Diffusion coefficient of a generalized exclusion process with up to 2 particles a site

Each site of an infinite chain holds 0 to 2 particles. Strings of adjacent sites change at these rates:
10 ⇌ 01: 4 both ways
11 ⇌ 02: 2 forward, 1 back
20 ⇌ 11: 1 forward, 2 back
21 ⇌ 12: 1 both ways
In equilibrium the sites are independent, and 0, 1, 2 have probabilities 1/4, 1/4, 1/2. Particles are conserved, so there is no gap: if nothing else is conserved, hydrodynamics predicts that a wave of small wave number k relaxes at the rate Dk². Bound the Green–Kubo coefficient D.

Bounds are rounded outwards (lower ones down, upper ones up). Percentages come from the printed bounds, and the one after “at least” is rounded down.

The density is 5/4, and the particle number's variance per site is χ = 11/16. By the Varadhan–Spohn formula, Dχ is the infimum of ΣPc(d + δG)². The sum is over the forward moves, of probability P, rate c and particle displacement d, and δG is the change in any weighted count G of local patterns. G = 0 gives Dχ ≤ (1/16)(4) + (1/16)(2) + (1/8) + (1/8) = 5/8, so D ≤ 10/11.

Upper bounds. Let N count a pattern, with * for any site. Scaling one count optimally removes b²/A, where b = ΣPc·d·δG and A = ΣPc·δG². For G = N(12) − N(21), the flux Pc splits by (d, δG) as (1, −1): 3/32, (1, 0): 33/128, (1, 1): 13/64, (1, 2): 9/128. The distinct gains from a pattern of up to 3 sites that contains no 0, alone or less its mirror image:
G | b | A | D ≤
N(12) | 1/8 | 5/16 | 0.8364
N(112) | 1/32 | 7/32 | 0.9026
N(122) | 1/16 | 11/64 | 0.8761
N(12) − N(21) | 1/4 | 37/64 | 0.7519
N(112) − N(211) | 1/16 | 205/1024 | 0.8808
N(122) − N(221) | 1/8 | 77/256 | 0.8336
Together, N(12) − N(21) and N(1*2) − N(2*1) have A = [[37,−7], [−7,36]]/64 and b = (1/4, 0). The weights −A⁻¹b = (−0.449, −0.0873) remove b·A⁻¹b, and give D ≤ 0.7459.

Lower bounds. Take other reversible rates a, of either sign, on the same moves, such that forward minus backward rates in a window equal h(window less its last site) − h(window less its first). Then ΣPa·δG = 0 for every G, and Cauchy–Schwarz gives Dχ ≥ (ΣPad)²/Σ(Pa²/c).
With each rule padded to 2 sites, take a = 1 for 10→01, 4 for 11→02, 2 for 20→11, 1 for 21→12. Then h = [1] + 2[2], where brackets test a pattern. So Dχ ≥ (11/16)²/(73/64), and D ≥ 44/73.
With each rule padded to 4 sites, take a = 10 for 0100→0010, 21 for 0101→0011, 8 for 0102→0012, 21 for 1100→1010, 32 for 1101→1011, 19 for 1102→1012, 8 for 2100→2010, 19 for 2101→2011, 6 for 2102→2012, 16 for 0110→0020, 20 for 0111→0021, 24 for 0112→0022, 12 for 1110→1020, 16 for 1111→1021, 20 for 1112→1022, 8 for 2110→2020, 12 for 2111→2021, 16 for 2112→2022, 8 for 0200→0110, 6 for 0201→0111, 4 for 0202→0112, 10 for 1200→1110, 8 for 1201→1111, 6 for 1202→1112, 12 for 2200→2110, 10 for 2201→2111, 8 for 2202→2112, 2 for 0210→0120, 5 for 0211→0121, 4 for 0212→0122, 5 for 1210→1120, 8 for 1211→1121, 7 for 1212→1122, 4 for 2210→2120, 7 for 2211→2121, 6 for 2212→2122. Then h = 10[*1*] + 11[*11] − 2[*12] + 8[*2*] + 2[*21] + 4[*22] − 11[1*1] + 2[1*2] + 11[11*] − 8[111] − 16[112] + 2[12*] + 12[121] − 4[122] + 2[2*1] + 4[2*2] − 2[21*] − 16[211] − 4[212] + 4[22*] − 4[221] − 8[222]. So Dχ ≥ (113/32)²/(12909/512), and D ≥ 0.7193.

Optimizing over all patterns, or all such rates, within a window:
sites | independent choices of a | D ≥ | D ≤ | seconds
2 | 2 | 0.6028 | 0.7519 | <0.01
3 | 2 | 0.6028 | 0.7413 | 0.01
4 | 8 | 0.7198 | 0.7394 | 0.09
5 | 16 | 0.7227 | 0.7390 | 1
6 | 54 | 0.7352 | – | 0.6

So 0.7352 ≤ D ≤ 0.7390, a width of 0.51% of the upper bound. The uncorrelated estimate G = 0 is too high by at least 23%. With the same rates at other densities (a on 5 sites, G on 4):
density | bound from G = 0 | D ≥ | D ≤
13/92 | 2.336 | 2.250 | 2.272
1/2 | 1.429 | 1.205 | 1.255
39/22 | 0.7907 | 0.7249 | 0.7269
333/172 | 0.8596 | 0.8460 | 0.8464